Weighted clusters for the mixed-spin (1/2, 1) Heisenberg model on the spinel lattice, J = (0.6, 1)

Spins 1/2 (A sites) and 1 (B sites) sit on the infinite spinel lattice (a pyrochlore lattice coupled to a diamond lattice's sites). Its 3D cell has six sites (A1 to A4, B1, B2), and A2(0,0,1) is A2 shifted by (0,0,1) cells. Each cell's 36 bonds form two symmetry classes:
class 1, J₁ = 0.6: A1–A2, A1–A2(0,0,1), A1–A3, A1–A3(−1,0,0), A1–A4, A1–A4(0,−1,0), A2–A3, A2–A3(−1,0,−1), A2–A4, A2–A4(0,−1,−1), A3–A4, A3–A4(1,−1,0) (between octahedral sites, making a connected net)
class 2, J₂ = 1: A1–B1(−1,0,0), A1–B1(0,−1,0), A1–B1(0,0,1), A1–B2, A1–B2(−1,1,0), A1–B2(−1,0,−1), A2–B1, A2–B1(−1,0,0), A2–B1(0,−1,0), A2–B2(0,0,−1), A2–B2(−1,0,−1), A2–B2(−1,1,−1), A3–B1, A3–B1(0,−1,0), A3–B1(0,0,1), A3–B2, A3–B2(0,1,0), A3–B2(0,0,−1), A4–B1, A4–B1(−1,0,0), A4–B1(0,0,1), A4–B2(0,1,0), A4–B2(−1,1,0), A4–B2(−1,1,−1) (between octahedral and tetrahedral sites, making a connected net)
H = Σ J Sᵢ·Sⱼ counts each bond once, with ħ = 1. Bound the ground-state energy per site, e.

Bounds are rounded outwards (lower ones down, upper ones up), and a tiny safety margin can shift even round values. Gaps and percentages come from the printed numbers.

Let c₁, c₂ be the means of ⟨S·S⟩ over each class. Then e = 1.2 c₁ + 4c₂. Adding angular momenta shows 6c₂ ≥ −7/2 on a six-arm star (A1, B2, B1(−1,0,0), B1(0,−1,0), B1(0,0,1), B2(−1,1,0), B2(−1,0,−1)) and 3c₁ + 3c₂ ≥ −7/4 on a tetrahedron (A1, A2, A4, B1(−1,0,0)). Multiplying by 7/15 and 0.4 and summing gives e ≥ −2.3334.

Any state bounds e from above. These repeat a unit along the given cell vectors, perhaps with commuting or disjoint gates on top, so that interval arithmetic can evaluate them on the infinite lattice.
optimized unit | repeated by | e ≤
six unentangled spins | (1,0,0) (0,1,0) (0,0,1) | −1.7 + 10⁻⁶
six spins with 36 commuting gates exp(−iθSᶻSᶻ), one a bond, in local axes | (1,0,0) (0,1,0) (0,0,1) | −1.8876
one 13-site and one 11-site cluster | (1,0,0) (1,−1,1) (0,2,2) | −1.7947
one 13-site and one 11-site cluster joined by four 4-site, two 3-site and one 2-site gate | (1,0,0) (1,−1,1) (0,2,2) | −1.8363

For Anderson's cluster bound, spread one cell's total couplings, 7.2 for c₁ and 24 for c₂, over the matching terms in a cluster, to make an operator W. Averaged over its symmetry copies, ⟨W⟩ = 6e in the ground state, so e ≥ λ/6 for its lowest eigenvalue λ. The weights can be tuned, and other terms added with weights that cancel over equivalent places, since neither changes that average. These are six of 50 clusters tried with tuned weights, each the best trade-off of bound and simplicity in its size range, except III, picked as a weaker contrast:
I, a class-1 bond with two of its 17 neighbours: A1, A2, B1(−1,0,0), B1(0,−1,0)
II, a tetrahedron with three of its 25 neighbours: A1, A2, A4, B1(−1,0,0), A3(−1,0,0), A3(−1,1,0), A3(−1,0,−1)
III, A1 with six of its twelve neighbours and two further sites: A1, A2, A3, A4, A2(0,0,1), A3(−1,0,0), A4(0,−1,0), B1, B2(−1,0,0)
IV, a tetrahedron with six of its 25 neighbours: A1, A2, A4, B1(−1,0,0), A2(−1,0,0), A4(−1,0,0), A1(−1,1,0), A1(−1,0,−1), A2(−1,1,0), A4(−1,0,−1)
V, B1 with its twelve neighbours: B1, A2, A3, A4, A1(1,0,0), A1(0,1,0), A1(0,0,−1), A2(1,0,0), A2(0,1,0), A3(0,1,0), A3(0,0,−1), A4(1,0,0), A4(0,0,−1)
VI, a tetrahedron with ten of its 25 neighbours: A1, A2, A4, B1(−1,0,0), A3, A3(−1,0,0), A3(−1,1,0), A3(−1,0,−1), A2(−1,0,0), A4(−1,0,0), A1(−1,1,0), A1(−1,0,−1), A2(−1,1,0), A4(−1,0,−1)

The table has certified lower bounds on e, with the number of free weights in brackets. The gap is from a row's best bound to the best trial state's energy, relative to that energy's magnitude, 1.8876.
cluster | sites | bonds by class | equal weights | tuned weights | added pair terms | added four-site terms | gap | seconds
I | 4 | 1+4 | −2.7001 | none free | none free | none free | 43% | <0.1
II | 7 | 6+6 | −2.3667 | −2.3667 (2) | none free | none free | 25% | 0.2
III | 9 | 12+6 | −3.3525 | −2.8132 (1) | none free | none free | 49% | 0.2
IV | 10 | 9+9 | −2.1445 | −2.1445 (3) | −2.1445 (5) | −2.1445 (33) | 14% | 0.2
V | 13 | 18+12 | −2.0334 | −2.0334 (1) | none free | −2.0334 (5) | 7.7% | 0.9
VI | 14 | 21+12 | −2.1316 | −2.0237 (7) | −2.0237 (13) | not run | 7.2% | 25
On VI, tuned weights close 44% of the gap from −2.1316 and added pair terms none. The 7 sites of II beat the 9 of III by 0.4465.

Number the sites of V from 1 to 13. Equal weights put 0.4 for c₁ on 2–3, 2–4, 2–7, 3–4, 3–5, 4–6, 5–8, 5–12, 6–9, 6–10, 7–11, 7–13, 8–11, 8–12, 9–10, 9–13, 10–12, 11–13; 2 for c₂ on 1–2, 1–3, 1–4, 1–5, 1–6, 1–7, 1–8, 1–9, 1–10, 1–11, 1–12, 1–13. For total Sᶻ = 3, 4, 5, 6, 7, W's lowest levels are −12.2000, −12.2000, −12.2000, −0.2000, 13.8000, and no other sector goes below the least of them. Interval Cholesky factorization proves W ≥ −12.2001, so e ≥ −2.0334.

The best lower bound is the table's entry for VI with tuned weights, whose certificate isn't printed. So −2.0237 ≤ e ≤ −1.8876, which is 0.1876 to 0.3237 below the unentangled state's −1.7.
uncertified mean | optimum of cluster VI | best trial state | difference × coefficient in e
c₁ | 0.2459 | 0.2372 | −0.0104
c₂ | −0.5797 | −0.5431 | 0.1464
The last column adds up to 0.1360, which differs from cluster VI's gap of 0.1361 owing to rounding.

Retuning cluster V, without added terms, at other values of J₁ gives these bounds, beside its uncertified means:
J₁ | e ≥ | c₁ | c₂
0 | −2.3334 | 0.25 | −0.58
0.2 | −2.2334 | 0.25 | −0.58
0.4 | −2.1334 | 0.25 | −0.58
0.8 | −1.9334 | 0.25 | −0.58
1 | −1.8334 | 0.25 | −0.58
1.4 | −1.6793 | −0.12 | −0.34
Used as a trial state at another J₁, the original ground state has energy e + (2c₁)(J₁ − 0.6), which can't be below that row's bound. Since e ≤ −1.8876, J₁ = 1.4 gives c₁ ≥ (−1.6793 + 1.8876)/1.6 ≥ 0.130.